Rotating before bounding: a compass model in a field on a triangle

Each site has a spin ½ with Pauli matrices X, Y, Z, and a string is a product of these. Enclose the lowest eigenvalue E₀ of
  (a) H = −2Y₁Y₂ − X₁X₃ − 2Z₂Z₃ − 2Y₁ − 2Y₂ − 2Y₃
  (b) H = −3Y₁Y₂ − 3X₁X₃ − 3Z₂Z₃ − 2X₁ − 2X₂ − X₃ − Z₁ − Z₂ − 2Z₃

Bounds, including intermediate ones, are rounded outwards (lower ones down, upper ones up). Percentages come from the rounded numbers as printed.

(a) A sum Σ aP of mutually anticommuting strings squares to Σ a², so it is at least −√(Σ a²). Splitting the terms into such groups,
  −X₁X₃ − 2Z₂Z₃ − 2Y₃ ≥ −√(1 + 4 + 4) = −3
  −2Y₁ − 2Y₂ − 2Y₁Y₂ ≥ −6 (term by term)
and E₀ ≥ −9.

A unitary U = exp(iθG/2) keeps the spectrum but changes this bound, so G and θ can be chosen to improve it. A string P that anticommutes with G becomes U†PU = cP + i·sPG, where c = cos θ and s = sin θ. G = Z₂X₃ with c = 0.6, s = −0.8 sends
  −2Y₁Y₂ → −1.2Y₁Y₂ − 1.6Y₁X₂X₃, −2Z₂Z₃ → −1.2Z₂Z₃ − 1.6Y₃, −2Y₂ → −1.2Y₂ − 1.6X₂X₃, −2Y₃ → −1.2Y₃ + 1.6Z₂Z₃
and gives H′ = −1.2Y₁Y₂ − 1.6Y₁X₂X₃ − X₁X₃ + 0.4Z₂Z₃ − 2.8Y₃ − 2Y₁ − 1.2Y₂ − 1.6X₂X₃.

Grouping again,
  −2Y₁ ≥ −2
  −1.2Y₂ − 1.6X₂X₃ ≥ −2
  −1.2Y₁Y₂ + 0.4Z₂Z₃ ≥ −1.265
  −X₁X₃ − 1.6Y₁X₂X₃ − 2.8Y₃ ≥ −3.377
so E₀ ≥ −8.642.

For an upper bound, use the original H and take the state (unnormalized, with Z = 1 on ↑):
  −6i|↑↑↑⟩ + 5|↑↑↓⟩ + 4|↑↓↑⟩ + 7i|↑↓↓⟩ + 7|↓↑↑⟩ + 4i|↓↑↓⟩ + 5i|↓↓↑⟩ − 6|↓↓↓⟩ on sites 1, 2 and 3, with ⟨Y₁⟩ = 62/63, ⟨Y₂⟩ = 59/63, ⟨Y₃⟩ = ⟨Y₁Y₂⟩ = 58/63, ⟨X₁X₃⟩ = 11/63, ⟨Z₂Z₃⟩ = 22/63
This gives ⟨H⟩ = −2·(58/63) − 11/63 − 2·(22/63) − 2·(62/63) − 2·(59/63) − 2·(58/63) = −529/63 ≤ −8.3968.

Hence −8.642 ≤ E₀ ≤ −8.3968, a gap of 2.9% of the trial energy's depth below the spectrum's mean (at 0). Numerically (uncertified) E₀ ≈ −8.4031, so the lower bound has 97% of the slack.

(b) Grouping the terms,
  −2X₁ − Z₁ ≥ −√(4 + 1) = −√5
  −2X₂ − Z₂ ≥ −√(4 + 1) = −√5
  −3Y₁Y₂ − 3X₁X₃ − 3Z₂Z₃ ≥ −√(9 + 9 + 9) = −3√3
  −X₃ − 2Z₃ ≥ −√(1 + 4) = −√5
and E₀ ≥ −3√3 − 3√5 ≥ −11.9044.

G = Y₂Z₃ with c = 0.6, s = 0.8 sends
  −3X₁X₃ → −1.8X₁X₃ − 2.4X₁Y₂Y₃, −3Z₂Z₃ → −1.8Z₂Z₃ − 2.4X₂, −2X₂ → −1.2X₂ + 1.6Z₂Z₃, −X₃ → −0.6X₃ − 0.8Y₂Y₃, −Z₂ → −0.6Z₂ − 0.8X₂Z₃
and gives H′ = −3Y₁Y₂ − 1.8X₁X₃ − 2.4X₁Y₂Y₃ − 0.2Z₂Z₃ − 3.6X₂ − 2X₁ − 0.6X₃ − 0.8Y₂Y₃ − Z₁ − 0.6Z₂ − 0.8X₂Z₃ − 2Z₃.

Grouping again,
  −2X₁ − Z₁ ≥ −2.237
  −3.6X₂ − 0.6Z₂ − 3Y₁Y₂ − 2.4X₁Y₂Y₃ ≥ −5.3
  −0.6X₃ − 0.8X₂Z₃ − 0.2Z₂Z₃ ≥ −1.02
  −1.8X₁X₃ − 2Z₃ − 0.8Y₂Y₃ ≥ −2.808
so E₀ ≥ −11.365.

For an upper bound, use the original H and take the state:
  7|↑↑↑⟩ + 2|↑↑↓⟩ + 3|↑↓↑⟩ + 2|↑↓↓⟩ + 6|↓↑↑⟩ + 2|↓↑↓⟩ + |↓↓↓⟩ on sites 1, 2 and 3, with ⟨X₁⟩ = 96/107, ⟨Z₁⟩ = 25/107, ⟨X₂⟩ = 54/107, ⟨Z₂⟩ = 79/107, ⟨X₃⟩ = 64/107, ⟨Z₃⟩ = 81/107, ⟨X₁X₃⟩ = 58/107, ⟨Y₁Y₂⟩ = 40/107, ⟨Z₂Z₃⟩ = 73/107
This gives ⟨H⟩ = −3·(40/107) − 3·(58/107) − 3·(73/107) − 2·(96/107) − 2·(54/107) − 64/107 − 25/107 − 79/107 − 2·(81/107) = −1143/107 ≤ −10.6822.

Hence −11.365 ≤ E₀ ≤ −10.6822, a gap of 6.4% of the trial energy's depth below the spectrum's mean (at 0). Numerically E₀ ≈ −10.7454, so the lower bound has 91% of the slack.